Completing the square for H₅⁴⁺ as a piece of the face-centred cubic lattice

Nuclei 1–5, each of charge 1, are fixed at (0,0,1), (1,0,0), (2,0,1), (3,1,1) and (4,0,1), in units of 2/√2. An electron in ℝ³, at distances r₁, …, r₅ from them, has H = −½Δ − 1/r₁ − … − 1/r₅ in atomic units. We bound its ground energy E from below by an inequality that holds point by point.

Bounds are rounded outwards (lower ones down, upper ones up). Gaps, and the percentages of them closed, come from the printed numbers.

For any real vector field F, ‖∇ψ + Fψ‖² ≥ 0 shows that E is at least the infimum of W = V + ½div F − ½|F|², V being H's potential. With unit vectors uᵢ pointing away from the nuclei, div uᵢ = 2/rᵢ. So F = u₁ + u₂ + u₃ + u₄ + u₅ cancels V exactly, but reaches |F| = 5 far away and proves only E ≥ −12.5.

The point group C₂ makes the sites within {1,5} and {2,4} equivalent. The distances are
site | to 1 | to 2 | to 3 | to 4 | to 5
1 | 0 | 2 | 2.83 | 4.47 | 5.66
2 | 2 | 0 | 2 | 3.46 | 4.47
3 | 2.83 | 2 | 0 | 2 | 2.83

Keep those cusps but let F = Σ fᵢuᵢ weaken with tᵢ = rᵢ/(rᵢ + 2.5). Then V + ½div F = Σ [(fᵢ − Zᵢ)/rᵢ + ½uᵢ·∇fᵢ], Zᵢ being the charges. Tuning the coefficients, and then searching among round ones nearby, gives
f₁ = 1 − 2.5t₁ − 4t₁² + 0.5t₁t₂ + 0.5t₁t₃ + t₁t₅,
f₂ = 1 − 2t₂ − 2.5t₂² + 1.5t₂t₁ + 1.5t₂t₃ + 0.5t₂t₄ + 0.5t₂t₅,
f₃ = 1 − 1.5t₃ + 0.5t₃² + t₃(t₁+t₅) + 3t₃(t₂+t₄),
and the others by symmetry. Far away every t is 1, so Σ fᵢ = 2×(−3.5) + 2×0.5 + 8 = 2 and W = −2. At some nearer points, in floating point, with W from the two rounded columns before it:
point | all tᵢ | all fᵢ | V + ½div F | ½F² | W
centroid | 0.53 0.42 0.14 0.42 0.53 | −1.04 0.33 1.30 0.33 −1.04 | −2.021 | 0.312 | −2.333
midway 1–2 | 0.29 0.29 0.47 0.61 0.67 | 0.26 0.73 2.12 0.07 −1.89 | −1.888 | 0.147 | −2.035
midway 2–3 | 0.47 0.29 0.29 0.51 0.59 | −0.66 0.71 1.60 0.18 −1.36 | −2.046 | 0.029 | −2.075
midway 1–3 | 0.36 0.36 0.36 0.56 0.63 | −0.07 0.56 1.88 0.13 −1.64 | −1.922 | 0.248 | −2.170
midway 2–4 | 0.55 0.41 0.29 0.41 0.55 | −1.07 0.47 1.63 0.47 −1.07 | −1.928 | 0.418 | −2.346
At a nucleus W stays finite, but can depend on the direction of approach: −2.06 ± 0.10 at 1, −2.24 ± 0.17 at 2 and −2.35 ± 0.05 at 3. The lowest value that a search finds is −2.444, at the distances 2.7, 2.4, 0.82, 2.1, 3.2 from the nuclei. Points prove nothing between them, so interval arithmetic covers space, up to symmetry, with about 200000 boxes, and proves W ≥ −2.45 in all of them and beyond. Hence E ≥ −2.45.

W is concave in the coefficients, so tuning them is a convex problem. The proved floors below come from unrounded coefficients, tuned with a penalty on their size and a margin far away to spare boxes; the last column is the optimum without those, on sample points and uncertified. If ten million boxes give no proof, the penalty is raised, and the table counts only the last try. Gaps are measured from the top of −2.2899 ≤ E ≤ −2.2817, which 11 Sturmian shells give in 1.4 s.
terms in fᵢ | coefficients | E ≥ | gap/(−E) | boxes | time | optimum
tᵢ | 3 | −3.43 | 50% | 3000 | 0.3 s | −3.41
up to tᵢ² | 6 | −3.12 | 37% | 70000 | 0.3 s | −3.09
up to tᵢ⁴ | 12 | −2.6 | 14% | 70000 | 0.3 s | −2.56
up to tᵢ², tᵢtⱼ | 16 | −2.4 | 5.2% | 500000 | 2.1 s | −2.39
up to tᵢ³, tᵢtⱼ | 19 | −2.382 | 4.4% | 1000000 | 4.3 s | −2.372
up to tᵢ⁴, tᵢtⱼ, tᵢ²tⱼ, tᵢtⱼ² | 42 | −2.327 | 2.0% | 3000000 | 11 s | −2.319

From the optimum −3.09, two more powers of tᵢ close 66% of the gap, and the products tᵢtⱼ instead close 87%. Leaving out one product and its symmetric partners lowers the optimum −2.39 to −2.46 for t₂t₃ (2 apart), but widens the fourth row's optimal gap by under a fifth for t₁t₂ (2 apart), t₁t₃ (2.83 apart), t₁t₄ (4.47 apart), t₁t₅ (5.66 apart) or t₂t₄ (3.46 apart).